Ground-state bootstrap of coupled anharmonic modes

On the whole of ℝ², with ħ = 1, H = ½(p_x² + p_y²) + V and
  V = 0.5x⁴ + 0.5y² + 0.5x²y.
Bound the ground energy E₀ on both sides.

Bounds, including derived ones, are rounded outwards (lower ones down, upper ones up). Widths, growth factors and percentages come from the printed numbers, and keep two significant digits.

The ground state is invariant under x → −x. The partial derivatives of V are
  V_x = 2x³ + xy
  V_y = 0.5x² + y
Stationarity, ⟨[H, O]⟩ = 0, gives
  O = xp_x: ⟨p_x²⟩ = 2⟨x⁴⟩ + ⟨x²y⟩
  O = yp_y: ⟨p_y²⟩ = 0.5⟨x²y⟩ + ⟨y²⟩
  O = p_y: 0.5⟨x²⟩ + ⟨y⟩ = 0
So E₀ = ⟨ε⟩, with ε = 1.5x⁴ + 1.25x²y + y².

Every state has ⟨O†O⟩ ≥ 0, and the ground state also has ⟨O†[H, O]⟩ ≥ 0, as O cannot lower its energy. For O = ∂_x + W, with a polynomial W, these are ⟨P⟩ ≥ 0 and ⟨N⟩ ≥ 0, where
  P = xV_x + W² − W_x, N = ½V_xx − 2WV_x + 0.5|∇W|², and likewise in the other variables.

From below:
  O = ∂_x + 0.9x: P₁ = 2x⁴ + x²y + 0.81x² − 0.9
  O = ∂_y + y + 0.5x²: P₂ = 0.25x⁴ + 1.5x²y + 2y² − 1
  ε − 0.5P₁ − 0.5P₂ = 0.375x⁴ − 0.405x² + 0.95
This equals 0.83 + vᵀGv, where the positive pivots of G's Gaussian elimination show that it is a sum of squares:
  v = (x², 1), G = [0.375, −0.2025; −0.2025, 0.12], pivots ≈ 0.38, 0.011
Hence E₀ ≥ 0.83.

From above:
  O = ∂_x + 2.2x: N₃ = −8.8x⁴ − 4.4x²y + 3x² + 0.5y + 2.42
  O = ∂_y + y − 0.1x²: N₄ = 0.1x⁴ − 0.8x²y + 0.02x² − 2y² + 1
  −ε − 0.23N₃ − 0.51N₄ = 0.473x⁴ + 0.17x²y − 0.7002x² + 0.02y² − 0.115y − 1.0666
This equals −1.34 + vᵀGv:
  v = (y, x², 1), G = [0.02, 0.085, −0.0575; 0.085, 0.473, −0.3501; −0.0575, −0.3501, 0.2734], pivots ≈ 0.020, 0.11, 0.0081
Hence E₀ ≤ 1.34.

From below:
  O = ∂_x + 0.89x + 0.21xy + 0.42x³: P₅ = 0.1764x⁶ + 0.1764x⁴y + 2.7476x⁴ + 0.0441x²y² + 1.3738x²y − 0.4679x² − 0.21y − 0.89
  O = ∂_x + 0.89x + 0.21xy + 0.42x³: N₆ = −1.68x⁶ − 1.68x⁴y − 2.7662x⁴ − 0.42x²y² − 1.5154x²y + 4.14345x² + 0.02205y² + 0.6869y + 0.39605
  O = ∂_y + 0.09 + 0.98y + 0.27x²: P₇ = 0.0729x⁴ + 1.0292x²y + 0.0486x² + 1.9604y² + 0.1764y − 0.9719
  O = ∂_y + 0.98y + 0.07x²: N₈ = −0.07x⁴ − 1.12x²y + 0.0098x² − 1.96y² + 0.9802
  ε − 0.594P₅ − 0.0624N₆ − 0.509P₇ − 0.0012N₈ + 0.006V_y = 0.0000504x⁶ + 0.0000504x⁴y + 0.00351438x⁴ + 0.0000126x²y² + 0.00600496x²y − 0.00236784x² + 0.00313248y² − 0.00191016y + 0.99746734
This equals 0.9966 + 0.0000504(x³ + 0.5xy)² + vᵀGv:
  v = (y, x², 1), G = [0.00313248, 0.00300248, −0.00095508; 0.00300248, 0.00351438, −0.00118392; −0.00095508, −0.00118392, 0.00086734], pivots ≈ 0.0031, 6.4×10⁻⁴, 4.6×10⁻⁴
Hence E₀ ≥ 0.9966.

Give weight 1 to x and weight 2 to y and each momentum. Both conditions, for all O up to a total weight, and stationarity, for products of two such O, form a semidefinite program in the moments. Its least and greatest ⟨H⟩ bound E₀, and its duals are checked exactly. The width between the bounds is relative to the zero-point energy, E₀ − min V ≈ 1.01.

constraints | free moments | lower | upper | width | seconds
⟨V⟩ with position moments only | 5 | −0.0001 | none | — | 0.02
weight 2, without ⟨O†[H, O]⟩ ≥ 0 | 4 | 0.840 | none | — | 0.02
weight 2 (6 operators) | 4 | 0.840 | 1.311 | 0.47 | 0.04
weight 3 (10 operators) | 8 | 1.0037 | 1.027 | 0.023 | 0.05
weight 4 (20 operators) | 13 | 1.0058038 | 1.0058096 | 5.7×10⁻⁶ | 0.1
weight 5 (30 operators) | 22 | 1.00580573 | 1.00580581 | 7.9×10⁻⁸ | 0.2

Trial states give E₀ ≤ 1.0132 (Hartree product) and E₀ ≤ 1.00580577 (44 oscillator states a variable). The bootstrap's upper bound passes the first at weight 4.

With constraints left out at weight 4, each bound's distance from the opposite end of the best interval, [1.00580573, 1.00580577], grows by the factor in brackets:

restriction | lower | upper
no product of two momenta | 1.00570 (×54) | 1.005863 (×15)
⟨O†[H, O]⟩ ≥ 0 only to weight 3, stationarity kept | 1.00513 (×340) | 1.026 (×5200)
⟨O†O⟩ only to weight 3 | 1.00550 (×160) | 1.0074 (×410)
no O of weight 4 acts on x | 1.0041 (×870) | 1.026 (×5200)
no O of weight 4 acts on y | 1.005754 (×26) | 1.0073 (×390)

The same constraints bound other means. The further columns are uncertified.

mean of | certified at weight 4 | a loose optimum at weight 2, without ⟨O†[H, O]⟩ ≥ 0 | Hartree product state
y | [−0.19122, −0.19120] | −0.28 | −0.19
x² | [0.38240, 0.38244] | 0.55 | 0.38
y² | [0.54618, 0.54619] | 0.58 | 0.54
x²y² | [0.22576, 0.22579] | not fixed | 0.20
x⁴ | [0.39291, 0.39293] | 0.30 | 0.38
p_x² | [0.68202, 0.68204] | 0.45 | 0.68

The covariance of x² and y² is in [0.01687, 0.01694], so they are correlated. O = x − 0.2xy − 0.07x³ has zero mean, ⟨O[H, O]⟩ ≤ 0.4809 and ⟨O²⟩ ≥ 0.3772, so E₁ − E₀ ≤ 1.275 (diagonalization gives 0.978). A Gaussian with variances 0.36 and 0.5, centred at (0, −0.18), gives E₀ ≤ 1.0255, above the best upper bound by 1.9% of the zero-point energy.